Electron capture from hydrogen (n = 3) into C⁵⁺ (n = 14)

An electron in ℝ³ has H = −½Δ − 6/r_A − 1/r_B in atomic units, with A and B fixed R apart. In ξ = (r_A+r_B)/R and η = (r_B−r_A)/R, the level 16uσ of CH⁶⁺ has axial angular momentum m = 0, no node in ξ and 15 nodes in η, and 17vσ has one more in η (the names are those of the united atom). How close do their energies E come for 100 ≤ R ≤ 170?

Bounds are rounded outwards (lower ones down, upper ones up). Percentages and the tables' bounds on the gap come from the printed numbers.

A's n = 14 parabolic state with n₁ = 0, n₂ = 13 has E ≈ −9/98 − 1/R − 91/(2R²) − 4459/(2R³), and B's n = 3 state with n₂ = 2 has E ≈ −1/18 − 6/R − 54/R² − 432/R³. To order 1/R these uncertified curves meet at 5/(16/441) = 138, and with all their terms at 137. Their combinations have 13 + 2 = 15 or 16 nodes in η.

With E = −2p²/R², 2r_Ar_B(H−E) is the sum of X = −∂(ξ²−1)∂ + p²(ξ²−1) − 7Rξ on ξ > 1 and Y = −∂(1−η²)∂ + p²(1−η²) − 5Rη on |η| < 1. Both levels use X's lowest eigenvalue α, with Y's 16th or 17th β. Those never coincide, so 16uσ and 17vσ can't cross. As α + β grows with p and vanishes at a level, the level is above a trial energy exactly when α + β > 0 there. On Laguerre and Legendre series, X and Y are diagonal plus a sum of squares. Dropping the squares beyond a cut gives exact floors under α and β, and zeroing the coefficients beyond it gives ceilings.
At R = 134.9248 and p = 30.6647, 16uσ has α ≤ −899.7422 and β ≤ 899.7401, so α + β ≤ −0.0021, and 17vσ has α ≥ −899.7423 and β ≥ 899.7427, so α + β ≥ 0.0004. In Y, 940.3(1−η²) − 674.6η crests at η = −0.36 with the value 1061.3, 161.6 above 16uσ's β ≈ 899.7, so the electron has to tunnel from B to A.

At 134.9248, cuts at N Laguerre and L Legendre terms give:
N | L | 16uσ | 17vσ | apart by at least | time
3 | 35 | [−0.171, −0.103] | [−0.154, −0.095] | overlap | 40 ms
3 | 38 | [−0.138, −0.103] | [−0.119, −0.100] | overlap | 40 ms
3 | 41 | [−0.1050, −0.1033] | [−0.1035, −0.1027] | overlap | 40 ms
3 | 45 | [−0.10344, −0.10330] | [−0.10340, −0.10329] | overlap | 50 ms
4 | 49 | [−0.10330666, −0.10330607] | [−0.10330598, −0.10330541] | 0.00000009 | 50 ms
5 | 53 | [−0.103306113, −0.103306108] | [−0.103305456, −0.103305451] | 0.000000652 | 50 ms

From 100 to 170 the two trade places. The last column has each one's probability (uncertified) of being on B's side of the crest in Y's potential.
R | 16uσ | 17vσ | gap ≤ | on B
100 | [−0.1220, −0.1219] | [−0.1123, −0.1122] | 0.0098 | 0.99, 0.08
134.918 | [−0.1033085, −0.1033084] | [−0.1033067, −0.1033066] | 1.9×10⁻⁶ | 0.97, 0.03
134.922 | [−0.10330699, −0.10330698] | [−0.10330604, −0.10330603] | 9.6×10⁻⁷ | 0.86, 0.14
134.9248 | [−0.1033061088, −0.1033061087] | [−0.1033054521, −0.1033054520] | 6.57×10⁻⁷ | 0.50, 0.50
134.927 | [−0.10330564, −0.10330563] | [−0.10330479, −0.10330478] | 8.6×10⁻⁷ | 0.18, 0.82
134.93 | [−0.1033052, −0.1033051] | [−0.1033038, −0.1033037] | 1.5×10⁻⁶ | 0.05, 0.95
170 | [−0.1000, −0.0999] | [−0.0929, −0.0928] | 0.0072 | <0.01, >0.99

A table says nothing between its rows, but the product RE falls as R grows, by the virial theorem. So on a stretch [x, y] the gap is at least (y × 17vσ's floor at y − x × 16uσ's ceiling at x)/y. For instance,
on [160, 170], (160×0.1006 − 170×0.0929)/170 ≥ 0.00178;
on [152.2, 160], (152.2×0.1013 − 160×0.0954)/160 ≥ 0.000961;
on [146.9, 152.2], (146.9×0.1018 − 152.2×0.0976)/152.2 ≥ 0.000655;
on [134.92497, 134.92537], (134.92497×0.10330606 − 134.92537×0.1033053)/134.92537 ≥ 4.53×10⁻⁷;
on [134.92457, 134.92497], (134.92457×0.10330616 − 134.92497×0.10330541)/134.92497 ≥ 4.43×10⁻⁷;
on [134.92416, 134.92457], (134.92416×0.10330628 − 134.92457×0.10330552)/134.92457 ≥ 4.46×10⁻⁷;
on [111.3, 119.2], (111.3×0.1144 − 119.2×0.106)/119.2 ≥ 0.000818;
on [100, 111.3], (100×0.1219 − 111.3×0.108)/111.3 ≥ 0.00152.
62 stretches prove a gap of at least 4.00×10⁻⁷, 86 stretches (5.2 s) prove 6.00×10⁻⁷, and 135 stretches (7.1 s) prove 6.45×10⁻⁷. So the least gap is in [6.45×10⁻⁷, 6.57×10⁻⁷], which fixes it to 1.9%; its top end is 0.0012% of hydrogen's n = 3 binding energy.

The slopes of the two series differ by 5/R² + 17/R³ − 5393/R⁴ = 0.000265 at R = 135. With that, Landau–Zener theory (no bound) gives even odds of capture in one passage at the radial speed π(6.57×10⁻⁷)²/(2 ln 2 × 0.000265) = 3.7×10⁻⁹.